One electron on the bare nuclei of C₅H₅NO (SMILES C=Cc1ncco1)

The 12 nuclei of C₅H₅NO are fixed by this idealized Z-matrix, in bohr and degrees:
C1
C2 C1 2.55
C3 C2 2.7 C1 122
N4 C3 2.5 C2 127 C1 0
C5 N4 2.6 C3 105.5 C2 180
C6 C5 2.6 N4 109.5 C3 0
O7 C6 2.55 C5 108 N4 0
H8 C1 2.05 C2 121.5 C3 0
H9 C1 2.05 C2 121 C3 180
H10 C2 2.05 C1 120.5 H8 180
H11 C5 2.05 N4 122 C3 180
H12 C6 2.05 C5 135.5 N4 180
One nonrelativistic electron in ℝ³ has H = −½Δ − Σ Zᵢ/rᵢ in atomic units. We enclose the deepest levels of this ion, C₅H₅NO⁴⁹⁺.

Bounds are rounded outwards (lower ones down, upper ones up). Percentages come from the printed numbers.

Near a nucleus Z, the other 11 attract by Φ + U₁ + U₂ + …, where the multipole Uₗ has the angular mean square (Mₗrˡ)²/(2l+1), so M₁ is the field. Its 1s level should be near e = −Z²/2 − Φ. Distances are shown rounded, but all sums use them unrounded.
C1: Φ = 6/2.55 + 6/4.59 + 7/5.56 + 6/8.05 + 6/8.72 + 8/7.004 + 2×1/2.05 + 1/4.001 + 1/9.62 + 1/10.6 ≈ 8.918, so e ≈ −26.918. The fields, 0.92 from C2, 0.28 from C3, 0.24 from H8, 0.24 from H9 and 7 more, combine to M₁ = 1.48; M₂ = 0.470 and M₃ = 0.208.
C2: Φ = 6/2.55 + 6/2.7 + 7/4.65 + 6/6.71 + 6/6.72 + 8/4.66 + 1/4.02 + 1/4.01 + 1/2.05 + 1/8.58 + 1/8.49 ≈ 10.803, so e ≈ −28.803. The fields, 0.92 from C1, 0.82 from C3, 0.37 from O7, 0.32 from N4 and 7 more, combine to M₁ = 1.23; M₂ = 0.577 and M₃ = 0.260.
C3: Φ = 6/4.59 + 6/2.7 + 7/2.5 + 6/4.06 + 6/4.14 + 8/2.65 + 1/5.08 + 1/6.46 + 1/4.07 + 1/6.01 + 1/6.05 ≈ 13.208, so e ≈ −31.208. The fields, 1.1 from O7, 1.1 from N4, 0.82 from C2, 0.36 from C5 and 7 more, combine to M₁ = 0.822; M₂ = 0.743 and M₃ = 0.341.
N4: Φ = 6/5.56 + 6/4.65 + 6/2.5 + 6/2.6 + 6/4.25 + 8/4.26 + 1/5.05 + 1/7.61 + 1/6.41 + 1/4.08 + 1/6.28 ≈ 11.259, so e ≈ −35.759. The fields, 0.96 from C3, 0.89 from C5, 0.44 from O7, 0.33 from C6 and 7 more, combine to M₁ = 1.94; M₂ = 0.534 and M₃ = 0.232.
C5: Φ = 6/8.05 + 6/6.71 + 6/4.06 + 7/2.6 + 6/2.6 + 8/4.17 + 1/7.65 + 1/10.1 + 1/8.09 + 1/2.05 + 1/4.31 ≈ 11.111, so e ≈ −29.111. The fields, 1.0 from N4, 0.89 from C6, 0.46 from O7, 0.36 from C3 and 7 more, combine to M₁ = 1.90; M₂ = 0.555 and M₃ = 0.261.
C6: Φ = 6/8.72 + 6/6.72 + 6/4.14 + 7/4.25 + 6/2.6 + 8/2.55 + 1/8.91 + 1/10.6 + 1/7.48 + 1/4.20 + 1/2.05 ≈ 11.192, so e ≈ −29.192. The fields, 1.2 from O7, 0.89 from C5, 0.39 from N4, 0.35 from C3 and 7 more, combine to M₁ = 1.99; M₂ = 0.588 and M₃ = 0.287.
O7: Φ = 6/7.004 + 6/4.66 + 6/2.65 + 7/4.26 + 6/4.17 + 6/2.55 + 1/7.72 + 1/8.67 + 1/5.05 + 1/6.16 + 1/3.92 ≈ 10.708, so e ≈ −42.708. The fields, 0.92 from C6, 0.86 from C3, 0.39 from N4, 0.35 from C5 and 7 more, combine to M₁ = 1.92; M₂ = 0.498 and M₃ = 0.220.

Cutting space into disjoint balls and their exterior, with Neumann conditions, lowers every level. For a nucleus alone in a ball of radius d, the slopes of hydrogen's regular s and p solutions at Zd give floors, in units of Z²: O (d = 0.7) has its first two levels above −0.503×64 and −0.181×64; N (d = 0.8) has its first two levels above −0.503×49 and −0.181×49; C (d = 0.8) has its first two levels above −0.509×36 and −0.193×36; H (d = 0.6) has no level under −2.557. In C3's ball the others attract by at most Σ Z/(distance − 0.8) ≈ 6/3.79 + 6/1.9 + 7/1.7 + 6/3.26 + 6/3.34 + 8/1.85 + 1/4.28 + 1/5.66 + 1/3.27 + 1/5.21 + 1/5.25, which rounds up to 18.0. The exterior's potential is harmonic, so it is lowest on some ball's surface. For each ball, here are that attraction, the floors under its first two levels, and the floor under the potential on its surface.
ball | others | first | second | surface
C1 | 11.5 | −29.9 | −18.5 | −19.0
C2 | 14.2 | −32.6 | −21.2 | −21.7
C3 | 18.0 | −36.4 | −25.0 | −25.5
N4 | 14.8 | −39.5 | −23.7 | −23.6
C5 | 14.8 | −33.2 | −21.8 | −22.3
C6 | 15.0 | −33.4 | −22.0 | −22.5
O7 | 13.5 | −45.7 | −25.1 | −25.0
H10 (the worst H) | 13.0 | −15.6 | – | −14.7
So at most 7 levels lie under ρ = −25.5, set by C3's surface, and the ground energy is at least −45.7, against −1250 for the united atom.

With that count, Temple's lower bound lies about σ²/(−25.5 − e) under the energy of a trial function with variance σ². A plain 1s has σ² ≈ M₁²/Z² + 9M₂²/2Z⁴ + 45M₃²/Z⁶. The factor 1 + Σ Uₗ(1/(lZ²) + r/((l+1)Z)), over l ≤ L, cancels those multipoles and gains about 9M₁²/4Z⁴ + 15M₂²/2Z⁶ + 525M₃²/8Z⁸.
C1: σ² ≈ 1.48²/36 + 0.470²/288 + 0.208²/1037 ≈ 0.062, and with every remainder bounded it is at most 0.062, costing 0.062/1.42 = 0.044. Polarizing gains 0.0038 + 3.6×10⁻⁵ + 1.7×10⁻⁶, and leaves σ² ≤ 0.0014, 0.00022, 0.00016 for L = 1, 2, 3.
C2: σ² ≈ 1.23²/36 + 0.577²/288 + 0.260²/1037 ≈ 0.043, and with every remainder bounded it is at most 0.044, costing 0.044/3.30 = 0.013. Polarizing gains 0.0026 + 5.4×10⁻⁵ + 2.6×10⁻⁶, and leaves σ² ≤ 0.0015, 0.00017, 7.7×10⁻⁵ for L = 1, 2, 3.
C3: σ² ≈ 0.822²/36 + 0.743²/288 + 0.341²/1037 ≈ 0.021, and with every remainder bounded it is at most 0.022, costing 0.022/5.71 = 0.0039. Polarizing gains 0.0012 + 8.9×10⁻⁵ + 4.5×10⁻⁶, and leaves σ² ≤ 0.0023, 0.00017, 3.4×10⁻⁵ for L = 1, 2, 3.
N4: σ² ≈ 1.94²/49 + 0.534²/534 + 0.232²/2614 ≈ 0.077, and with every remainder bounded it is at most 0.078, costing 0.078/10.3 = 0.0076. Polarizing gains 0.0035 + 1.8×10⁻⁵ + 6.1×10⁻⁷, and leaves σ² ≤ 0.00077, 0.00013, 9.8×10⁻⁵ for L = 1, 2, 3.
C5: σ² ≈ 1.90²/36 + 0.555²/288 + 0.261²/1037 ≈ 0.10, and with every remainder bounded it is at most 0.11, costing 0.11/3.61 = 0.030. Polarizing gains 0.0063 + 5.0×10⁻⁵ + 2.7×10⁻⁶, and leaves σ² ≤ 0.0020, 0.00043, 0.00034 for L = 1, 2, 3.
C6: σ² ≈ 1.99²/36 + 0.588²/288 + 0.287²/1037 ≈ 0.11, and with every remainder bounded it is at most 0.12, costing 0.12/3.69 = 0.033. Polarizing gains 0.0069 + 5.6×10⁻⁵ + 3.2×10⁻⁶, and leaves σ² ≤ 0.0023, 0.00052, 0.00042 for L = 1, 2, 3.
O7: σ² ≈ 1.92²/64 + 0.498²/910 + 0.220²/5825 ≈ 0.058, and with every remainder bounded it is at most 0.058, costing 0.058/17.2 = 0.0034. Polarizing gains 0.0020 + 7.1×10⁻⁶ + 1.9×10⁻⁷, and leaves σ² ≤ 0.00035, 4.2×10⁻⁵, 3.1×10⁻⁵ for L = 1, 2, 3.

Lehmann's method treats the 7 functions together: if (H−λ)(H−ρ) is negative on the span of m of them, m levels lie between λ and ρ. Terms between sites are bounded by Cauchy–Schwarz. This and Ritz's upper bounds take 1.0 s of interval arithmetic. The table has each level's enclosure without polarization, its widths before rounding as L grows, and the best enclosure.
level | near | L=0 | widths at L=1, 2, 3 | best | width/Φ
1 | O7 | [−42.7113, −42.7079] | 2×10⁻⁵, 2×10⁻⁶, 2×10⁻⁶ | [−42.709954, −42.709952] | 2×10⁻⁵%
2 | N4 | [−35.7665, −35.7588] | 7×10⁻⁵, 1×10⁻⁵, 8×10⁻⁶ | [−35.762384, −35.762375] | 8×10⁻⁵%
3 | C3 | [−31.2119, −31.2081] | 0.0004, 3×10⁻⁵, 6×10⁻⁶ | [−31.209437, −31.209430] | 5×10⁻⁵%
4 | C6 | [−29.223, −29.192] | 0.0006, 0.0002, 0.0001 | [−29.1993, −29.1991] | 0.002%
5 | C5 | [−29.140, −29.111] | 0.0005, 0.0001, 0.0001 | [−29.1175, −29.1173] | 0.002%
6 | C2 | [−28.816, −28.802] | 0.0004, 5×10⁻⁵, 2×10⁻⁵ | [−28.80539, −28.80536] | 0.0003%
7 | C1 | [−26.962, −26.917] | 0.0009, 0.0001, 0.0001 | [−26.92184, −26.92173] | 0.001%

The C levels spread over at least 4.28, from C3 up to C1. To more digits C6's e is in [−29.1921938, −29.1921937], so level 4 lies between 0.00690 and 0.00711 below it. The balls' −45.7 was 7.0% too low.